The hyperfine ground state of a quantum dot with 218 nuclei

A spin 1/2, S₁, has H = Σ A S₁·I (model values, MHz) with 4 × ¹¹⁵In (I = 9/2, A = 40), 6 × ¹¹⁵In (I = 9/2, A = 24), 12 × ⁷⁵As (I = 3/2, A = 20), 24 × ¹¹⁵In (I = 9/2, A = 12), 24 × ⁷¹Ga (I = 3/2, A = 10), 24 × ²⁷Al (I = 5/2, A = 4), 24 × ¹¹⁵In (I = 9/2, A = 2) and 100 × ¹¹⁵In (I = 9/2, A = 1). Bound the lowest energy E₀.

Bounds are rounded outwards (lower ones down, upper ones up), term by term in the sums for δ and for the coupled state. Errors come from the printed bounds.

E₀ is at least the sum of the minima of H's parts, and for spins a ≤ b a dot product lies between −a(b+1) and ab. Nucleus by nucleus, E₀ ≥ −4×40×(1/2)×(9/2 + 1) − 6×24×(1/2)×(9/2 + 1) − 12×20×(1/2)×(3/2 + 1) − 24×12×(1/2)×(9/2 + 1) − 24×10×(1/2)×(3/2 + 1) − 24×4×(1/2)×(5/2 + 1) − 24×2×(1/2)×(9/2 + 1) − 100×1×(1/2)×(9/2 + 1) = −2803.

Call the groups' total spins S₂ to S₉. A star of bonds has no sign problem, so by Perron–Frobenius the ground state has each at its largest size, K = 4×9/2 = 18 for S₂, 6×9/2 = 27 for S₃, 12×3/2 = 18 for S₄, 24×9/2 = 108 for S₅, 24×3/2 = 36 for S₆, 24×5/2 = 60 for S₇, 24×9/2 = 108 for S₈ and 100×9/2 = 450 for S₉. Lieb–Mattis gives its total spin, S = |18 + 27 + 18 + 108 + 36 + 60 + 108 + 450 − 1/2| = 1649/2. The collinear state gives E₀ ≤ −(1/2)×(40×18 + 24×27 + 20×18 + 12×108 + 10×36 + 4×60 + 2×108 + 1×450) = −2145, and group by group E₀ ≥ −40×(1/2)×(18 + 1) − 24×(1/2)×(27 + 1) − 20×(1/2)×(18 + 1) − 12×(1/2)×(108 + 1) − 10×(1/2)×(36 + 1) − 4×(1/2)×(60 + 1) − 2×(1/2)×(108 + 1) − 1×(1/2)×(450 + 1) = −2201.5.

Slice the couplings into nested layers, each with one coupling to a sum of spins S(…):
  16 S₁·S₂ ≥ −16×(1/2)×(18 + 1) = −152
  4 S₁·S(2,3) ≥ −4×(1/2)×(45 + 1) = −92
  8 S₁·S(2,3,4) ≥ −8×(1/2)×(63 + 1) = −256
  2 S₁·S(2,3,4,5) ≥ −2×(1/2)×(171 + 1) = −172
  6 S₁·S(2…6) ≥ −6×(1/2)×(207 + 1) = −624
  2 S₁·S(2…7) ≥ −2×(1/2)×(267 + 1) = −268
  S₁·S(2…8) ≥ −1×(1/2)×(375 + 1) = −188
  S₁·S(2…9) ≥ −1×(1/2)×(825 + 1) = −413
So E₀ ≥ −2165.

For spin 1/2 and A > 0 the ground state has every group up and the central spin down, mixed with single flip-flops. Its energy is −ΣAK/2 − δ, where the secular equation reads δ = Σ A²K/(2ΣAK + 2δ − A). Here 2ΣAK = 8580 and A²K = 40²×18 = 28800, 24²×27 = 15552, 20²×18 = 7200, 12²×108 = 15552, 10²×36 = 3600, 4²×60 = 960, 2²×108 = 432, 1²×450 = 450. The right side falls with δ, so upper and lower bounds alternate, starting from half the largest A:
  δ ≤ 20 gives δ ≥ 28800/8580 + 15552/8596 + 7200/8600 + 15552/8608 + 3600/8610 + 960/8616 + 432/8618 + 450/8619 ≥ 3.356 + 1.809 + 0.837 + 1.806 + 0.418 + 0.111 + 0.05 + 0.052 = 8.439
  δ ≥ 8.439 gives δ ≤ 28800/8556.878 + 15552/8572.878 + 7200/8576.878 + 15552/8584.878 + 3600/8586.878 + 960/8592.878 + 432/8594.878 + 450/8595.878 ≤ 3.366 + 1.815 + 0.84 + 1.812 + 0.42 + 0.112 + 0.051 + 0.053 = 8.469
So E₀ ≥ −(8580/4 + 8.469) = −2153.469, and E₀ ≤ −2153.439.

From above, couple spins of sizes a and b to c (a ⊗ b → c), step by step. In a coupled state Sᵢ acts as gᵢS(X) (projection theorem), with g = 1 at first. Joining X to Y adds the energy G times the product S(X)·S(Y), where G = Σ A gᵢgⱼ over the bonds between them:
  Align S(2…6) to 207: g = 2/23 for spin 18, 3/23 for spin 27, 4/23 for spin 36 and 12/23 for spin 108.
  Align S(7,8,9) to 618: g = 10/103 for spin 60, 18/103 for spin 108 and 75/103 for spin 450.
  S₁ with S(2…6), 1/2 ⊗ 207 → 413/2: product (42848.75 − 0.75 − 43056)/2 = −104, G = 40×(2/23) + 24×(3/23) + 20×(2/23) + 12×(12/23) + 10×(4/23) = 376/23, energy −39104/23; g scales by (0.75 − 104)/42848.75 = −1/415 and 416/415.
  S(1…6) with S(7,8,9), 413/2 ⊗ 618 → 1649/2: product (680624.75 − 42848.75 − 382542)/2 = 127617, G = 4×(−1/415)×(10/103) + 2×(−1/415)×(18/103) + 1×(−1/415)×(75/103) < −0.0035325, energy < −450.8.
So E₀ ≤ −39104/23 − 450.8 < −2150.9, with S = 1649/2.

Diagonalizing 9 states certifies −2153.4644 ≤ E₀ ≤ −2153.4643 MHz. Measured from the upper end, and relative to the 8.4643 that it gains below the collinear state, the errors are 7674% for nuclei, 568% for groups, 136% for layers, 0.056% for δ's lower bound on E₀ and 30% for the coupled state. At total Sᶻ = 1649/2, ⟨Sᶻ⟩ ≈ −0.498 for S₁, 17.999 for S₂, 27.000 for S₃, 18.000 for S₄, 108.000 for S₅, 36.000 for S₆, 60.000 for S₇, 108.000 for S₈ and 450.000 for S₉, which add up to it apart from rounding.